Consistent marginals for a spin-½ chain with XIZ, ZIX, XYY, YYX and ZZ terms

Each site n ∈ ℤ has a spin ½, with Pauli matrices Xₙ, Yₙ, Zₙ, and

H = Σₙ [XₙZₙ₊₂ + ZₙXₙ₊₂ − 0.5 (XₙYₙ₊₁Yₙ₊₂ + YₙYₙ₊₁Xₙ₊₂ + ZₙZₙ₊₁)].

Bound the ground-state energy per site, e, by requiring a cluster's density matrix to look translation invariant.

Gaps and percentages come from the printed, rounded numbers, unless stated otherwise.

On sites 1, 2, 3, sharing each term equally among its copies gives

K = X₁Z₃ + Z₁X₃ − (1/2) (X₁Y₂Y₃ + Y₁Y₂X₃) − (1/4) (Z₁Z₂ + Z₂Z₃),

whose translates add up to H. The lowest of the 8 levels of K is −2.5. So e ≥ −2.5 (bounds are verified and rounded outwards). Averaged over translations, the true state has the same reduced density matrix (marginal) on sites 1, 2 and on 2, 3, and minimizing ⟨K⟩ under that condition raises the bound to −2.304. To see what matters, each row below requires one more operator to have the same mean on all its copies in the cluster. Each was picked for its gain and simplicity, from up to 13 tried at that step.

operator | copies' means in the previous optimal density matrix | e ≥ | part of the full gain so far | lost if only this row is dropped (from unrounded values)
Xₙ | 0.00, 0.64, 0.00 | −2.405 | 48% | 26%
ZₙXₙ₊₁ | 0.26, −0.44 | −2.326 | 89% | 28%
Zₙ | −0.04, 0.09, −0.05 | −2.312 | 96% | 9%
ZₙZₙ₊₁ | 0.22, 0.39 | −2.305 | 99.5% | 4%

The multipliers of these conditions add terms that cancel between translates. Rounded, they give the certificate

K′ = X₁Z₃ + Z₁X₃ − 0.5 X₁Y₂Y₃ − 0.5 Y₁Y₂X₃ − 0.3 Z₁Z₂ − 0.2 Z₂Z₃ − 0.9 X₁ + 0.2 X₂ + 0.7 X₃ + 0.2 Z₁X₂ − 0.2 Z₂X₃ + 0.9 Z₁ + 0.1 Z₂ − Z₃.

The lowest of the 8 levels of K′ is −2.3164. So e ≥ −2.317. The last row's −2.305 uses the multipliers before rounding, and the full −2.304 uses all the conditions, in separate certificates.

Matrix-product states of bond dimension χ give e ≤ −1.434 (χ = 2), −1.532 (χ = 4) and −1.536 (χ = 8 to 32). The best product state found has −1.281, so the correlation energy is about 0.255. The table's three lower bounds impose no condition, equal means for the terms of H, and equal marginals. The gap from the third to −1.536 is given relative to the correlation energy.

cluster | states | no condition | terms of H | marginals | gap | time
1, 2, 3 | 8 | −2.5 | −2.5 | −2.304 | 301% | 0.5 s
1…4 | 16 | −2.151 | −2.148 | −2.123 | 230% | 0.02 s
1…5 | 32 | −1.796 | −1.742 | −1.620 | 33% | 0.03 s
1…6 | 64 | −1.712 | −1.672 | −1.596 | 24% | 0.2 s
1…7 | 128 | −1.709 | −1.635 | −1.590 | 21% | 3 s

Hence −1.590 ≤ e ≤ −1.536. The lower bound comes from the marginals on sites 1…7, by a separate certificate that is not printed. On sites 1…7, operators outside H close 45% of the gap left at −1.635.

uncertified mean | optimum on 3 spins | on 7 | trial state
XₙZₙ₊₂ | −0.823 | −0.567 | −0.561
ZₙXₙ₊₂ | −0.823 | −0.567 | −0.561
XₙYₙ₊₁Yₙ₊₂ | 0.520 | 0.226 | 0.173
YₙYₙ₊₁Xₙ₊₂ | 0.520 | 0.226 | 0.173
ZₙZₙ₊₁ | 0.276 | 0.461 | 0.483
Xₙ | 0.015 | 0.083 | 0.528
ZₙXₙ₊₁ | −0.188 | −0.336 | −0.367
Zₙ | −0.008 | −0.100 | −0.629

The optimum has entropy 0.95 bits on sites 1, 2, 3 but 1.88 on 1, 2, a drop that no translation-invariant state can have. On 1…7 the drop is 0.99 bits.

With coefficient g on O = ZₙZₙ₊₁, equal marginals within sites 1…6 and freshly optimized trial states with χ ≤ 16 give:

g | e ≥ | e ≤ | product state | gap | ⟨O⟩ at the optimum | in the trial state
−0.25 | −1.510 | −1.426 | −1.133 | 29% | 0.251 | 0.396
−0.5 | −1.596 | −1.536 | −1.281 | 24% | 0.417 | 0.483
−0.75 | −1.714 | −1.667 | −1.443 | 21% | 0.527 | 0.558
−1 | −1.856 | −1.814 | −1.618 | 21% | 0.666 | 0.622
−1.5 | −2.209 | −2.153 | −2.000 | 37% | 0.744 | 0.727